Proving Temple's hypothesis for ¹Σg⁺, ³Σu⁺ and ¹Σu⁺ in He₄H₂⁸⁺ (line, R = 1.25 bohr)

Two electrons move in the continuum around fixed nuclei: H(1), He(1), He(2), He(3), He(4) and H(2) lie on a line in that order, with spacing R, where R = 1.25. In atomic units Ĥ = h₁ + h₂ + 1/r₁₂, with h = −∇²/2 − 1/r_H(1) − 2/r_He(1) − 2/r_He(2) − 2/r_He(3) − 2/r_He(4) − 1/r_H(2). Energies omit the nuclear repulsion, 2·2/1.25 + 3·4/1.25 + 2·2/2.5 + 2·4/2.5 + 2·2/3.75 + 4/3.75 + 2·2/5 + 1/6.25 ≈ 20.693. The point group is D∞h, of whose rotations about the z axis only multiples of 45° are used to sort the states. In each of the sectors ¹Σg⁺ (totally symmetric), ³Σu⁺ (transforming like z) and ¹Σu⁺, the levels are E₀ ≤ E₁ ≤ …, with each multiplet counted once. How much repulsion must a bound on E₁ keep for Temple's inequality to bound E₀?

Bounds are rounded outwards (lower ones and ρ down, upper ones up). Gaps and widths come from the printed numbers, and the gaps are rounded up.

For a normalized ψ of K symmetrized correlated Gaussians, λ = ⟨Ĥ⟩ is an upper bound and r = (Ĥ − λ)ψ is the residual. If λ < ρ ≤ E₁, then (Ĥ − E₀)(Ĥ − ρ) ≥ 0, which gives Temple's E₀ ≥ λ − ‖r‖²/(ρ − λ). Even with half its kinetic energy, h is certified to stay above −10.8. So with T the electrons' kinetic energy and any s > 0, Ĥ + c ≥ (T + s)/2 for c = 21.6 + s/2. Dividing the product by Ĥ + c discounts the residual's short wavelengths, and gives the weighted bound E₀ ≥ λ − μ(ρ + c)/(ρ − λ) for a certified μ ≥ 2⟨r|(T + s)⁻¹|r⟩. Both norms are rounded up far enough to cover the rounding of λ.

The states of h below −2.33 are counted by the eigenvalues above 1 of its Birman–Schwinger kernel. Expanding that in 1710 Sturmians, with a bound on the rest, shows that eigenvalue number 24 is at most 0.992, so there are only 23: 5×σg + 4×σu + 3×πu + 2×πg + δg + δu. Gaussian orbitals |i⟩ approximate those, and 3×σg + πu + πg + 2×σu more allow for correlation. Bounds on their residuals prove h ≥ Σ eᵢ|i⟩⟨i| − 2.33(1 − P), where P projects on all 32. These are the main ones used below, with their radius about the centre of charge, their mean inverse distance from each kind of centre (which shows where they sit) and their e:

orbital | √⟨r²⟩ | ⟨1/r_H(1)⟩ | ⟨1/r_He(1)⟩ | ⟨1/r_He(2)⟩ | e
1σg | 1.03 | 0.34 | 0.65 | 1.45 | −6.998
1σu | 1.51 | 0.40 | 0.93 | 1.08 | −6.347
2σg | 1.90 | 0.48 | 1.15 | 0.74 | −5.597
2σu | 1.82 | 0.48 | 0.94 | 1.06 | −4.986
3σg | 2.5 | 0.53 | 0.54 | 0.57 | −3.517
4σg | 2.3 | 0.50 | 0.49 | 0.62 | −3.452
3σu | 3.1 | 0.73 | 0.60 | 0.45 | −3.247

Without repulsion a configuration has its bare energy, the sum of its e. A state with an electron outside P is only known to lie above −6.998 − 2.33 = −9.328, a ceiling on every bound from these orbitals. Bazley's projection restores part of the repulsion: by Cauchy–Schwarz, 1/r₁₂ is at least the operator that is (Q r₁₂ Q)⁻¹ on a set Q of configurations and 0 elsewhere, so that replacement lowers every level. A bound is set either by an eigenvalue of the matrix inside Q or by something left outside. Q starts from the lowest two configurations. Each later step adds the lowest one outside if that holds the bound down, and otherwise the one that gains most at that step. The first few give a certificate: with their bare energies D on a diagonal and a rounded matrix M ≥ Q r₁₂ Q, completing squares in D + M⁻¹ − x leaves as many negative ones as there are eigenvalues below x. That is done with the exact M⁻¹ and shown rounded, without terms under 0.0005, and rounding M and x can leave it a little below the table's row for the same configurations. The conclusions use each table's last row, and not these short certificates. Each table also shows how far below λ the two bounds on E₀ fall with that ρ, rounded up.

¹Σg⁺ has 8·9/2 (σg⊗σg) + 6·7/2 (σu⊗σu) + 4·5/2 (πu⊗πu) + 3·4/2 (πg⊗πg) + 1·2/2 (δg⊗δg) + 1·2/2 (δu⊗δu) = 75 configurations. With K = 256 (140 s), λ = −13.086338, ‖r‖² = 0.186, s = 5, c = 24.1 and μ = 1.12×10⁻⁵.

added to Q | its bare energy | ρ set by | ρ | ρ − λ | Temple gap | weighted gap
nothing |  | (1σu)² | −12.694 | 0.392338 | 0.475 | 0.000326
(1σg)² | −6.998 − 6.998 = −13.996 | (1σu)² | −12.694 | 0.392338 | 0.475 | 0.000326
(1σu)² | −6.347 − 6.347 = −12.694 | 1σg 2σg | −12.595 | 0.491338 | 0.379 | 0.000263
1σg 2σg | −6.998 − 5.597 = −12.595 | Q's matrix | −12.160 | 0.926338 | 0.201 | 0.000145
1σu 2σu | −6.347 − 4.986 = −11.333 | Q's matrix | −12.121 | 0.965338 | 0.193 | 0.000139
(2σg)² | −5.597 − 5.597 = −11.194 | Q's matrix | −12.107 | 0.979338 | 0.190 | 0.000138
(2σu)² | −4.986 − 4.986 = −9.972 | Q's matrix | −12.095 | 0.991338 | 0.188 | 0.000136
all 75 |  | Q's matrix | −12.056 | 1.030338 | 0.181 | 0.000131

Dropping the repulsion already gives ρ > λ. For the first three, with x = −12.161:

rows of M | rows of M⁻¹, to four decimals | diagonal of D + M⁻¹ − x
1.298  −0.418  0.395 | 0.8587  0.1496  −0.1318 | −0.9763
−0.418  1.870  −0.601 | 0.1496  0.6216  0.1662 | 0.0886
0.395  −0.601  1.892 | −0.1318  0.1662  0.6089 | 0.1749

The quadratic form is about −0.976(v₁ − 0.153v₂ + 0.135v₃)² + 0.193(v₃ + 0.758v₂)² + 0.0008v₂². Outside Q nothing is below 1σu 2σu at −11.333, so E₁ ≥ −12.161, against the table's −12.160.

³Σu⁺ has 8·6 (σg⊗σu) + 4·3 (πu⊗πg) + 1·1 (δg⊗δu) = 61 configurations. With K = 256 (140 s), λ = −12.8010038, ‖r‖² = 0.164, s = 5, c = 24.1 and μ = 8.69×10⁻⁶.

added to Q | its bare energy | ρ set by | ρ | ρ − λ | Temple gap | weighted gap
nothing |  | 1σg 2σu | −11.984 | 0.8170038 | 0.201 | 0.0001289
1σg 1σu | −6.998 − 6.347 = −13.345 | 1σg 2σu | −11.984 | 0.8170038 | 0.201 | 0.0001289
1σg 2σu | −6.998 − 4.986 = −11.984 | 1σu 2σg | −11.944 | 0.8570038 | 0.192 | 0.0001233
1σu 2σg | −6.347 − 5.597 = −11.944 | Q's matrix | −11.554 | 1.2470038 | 0.132 | 0.0000875
2σg 2σu | −5.597 − 4.986 = −10.583 | Q's matrix | −11.525 | 1.2760038 | 0.129 | 0.0000857
1σu 4σg | −6.347 − 3.452 = −9.799 | Q's matrix | −11.520 | 1.2810038 | 0.129 | 0.0000854
2σu 4σg | −4.986 − 3.452 = −8.438 | Q's matrix | −11.517 | 1.2840038 | 0.128 | 0.0000852
all 61 |  | Q's matrix | −11.495 | 1.3060038 | 0.126 | 0.0000839

Dropping the repulsion already gives ρ > λ. For the first three, with x = −11.555:

rows of M | rows of M⁻¹, to four decimals | diagonal of D + M⁻¹ − x
2.062  −0.359  −0.609 | 0.5305  0.0746  0.1101 | −1.2595
−0.359  1.903  0.440 | 0.0746  0.5571  −0.0757 | 0.1281
−0.609  0.440  2.636 | 0.1101  −0.0757  0.4174 | 0.0284

The quadratic form is about −1.260(v₁ − 0.059v₂ − 0.087v₃)² + 0.132(v₂ − 0.522v₃)² + 0.0019v₃². Outside Q nothing is below 2σg 2σu at −10.583, so E₁ ≥ −11.555, against the table's −11.554.

¹Σu⁺ has 8·6 (σg⊗σu) + 4·3 (πu⊗πg) + 1·1 (δg⊗δu) = 61 configurations. With K = 256 (130 s), λ = −12.378457, ‖r‖² = 0.207, s = 5, c = 24.1 and μ = 1.58×10⁻⁵.

added to Q | its bare energy | ρ set by | ρ | ρ − λ | Temple gap | weighted gap
nothing |  | 1σg 2σu | −11.984 | 0.394457 | 0.525 | 0.000486
1σg 1σu | −6.998 − 6.347 = −13.345 | 1σg 2σu | −11.984 | 0.394457 | 0.525 | 0.000486
1σg 2σu | −6.998 − 4.986 = −11.984 | 1σu 2σg | −11.944 | 0.434457 | 0.477 | 0.000443
1σu 2σg | −6.347 − 5.597 = −11.944 | Q's matrix | −11.456 | 0.922457 | 0.225 | 0.000217
2σg 2σu | −5.597 − 4.986 = −10.583 | Q's matrix | −11.434 | 0.944457 | 0.220 | 0.000212
1σu 3σg | −6.347 − 3.517 = −9.864 | Q's matrix | −11.419 | 0.959457 | 0.216 | 0.000209
2σg 3σu | −5.597 − 3.247 = −8.844 | Q's matrix | −11.414 | 0.964457 | 0.215 | 0.000208
all 61 |  | Q's matrix | −11.366 | 1.012457 | 0.205 | 0.000199

Dropping the repulsion already gives ρ > λ. For the first three, with x = −11.457:

rows of M | rows of M⁻¹, to four decimals | diagonal of D + M⁻¹ − x
1.225  −0.477  0.241 | 0.9129  0.2229  −0.0498 | −0.9751
−0.477  1.813  −0.628 | 0.2229  0.6924  0.2373 | 0.1654
0.241  −0.628  1.606 | −0.0498  0.2373  0.7229 | 0.2359

The quadratic form is about −0.975(v₁ − 0.229v₂ + 0.051v₃)² + 0.238(v₃ + 0.947v₂)² + 0.0024v₂². Outside Q nothing is below 2σg 2σu at −10.583, so E₁ ≥ −11.457, against the table's −11.456.

Below, E₀ is enclosed by λ and the smallest gap. Separate Ritz calculations bound E₁ from above. The width of E₀'s enclosure is given relative to the ionization energy (the ion's ground energy, from a separate trial function, less this level's upper bound: −6.994 + 13.086 = 6.092 for ¹Σg⁺, −6.994 + 12.801 = 5.807 for ³Σu⁺, −6.994 + 12.378 = 5.384 for ¹Σu⁺).

sector | leading configurations of E₀ → E₁ (uncertified) | E₀ | width | E₁ | E₁ − E₀
¹Σg⁺ | (1σg)² (90%) → (1σu)² (53%) | [−13.086469, −13.086338] | 0.0022% | [−12.056, −12.001] | [1.030, 1.086]
³Σu⁺ | 1σg 1σu (98%) → 1σu 2σg (76%) | [−12.8010877, −12.8010038] | 0.0014% | [−11.495, −11.477] | [1.306, 1.325]
¹Σu⁺ | 1σg 1σu (89%) → 1σu 2σg (48%) | [−12.378656, −12.378457] | 0.0037% | [−11.366, −11.306] | [1.012, 1.073]

The lowest triplet is ³Σu⁺, as the same methods give ³Σg⁺ ≥ −12.064, ³Πu ≥ −10.584, ³Πg ≥ −10.127 and at least −9.429 in every other sector.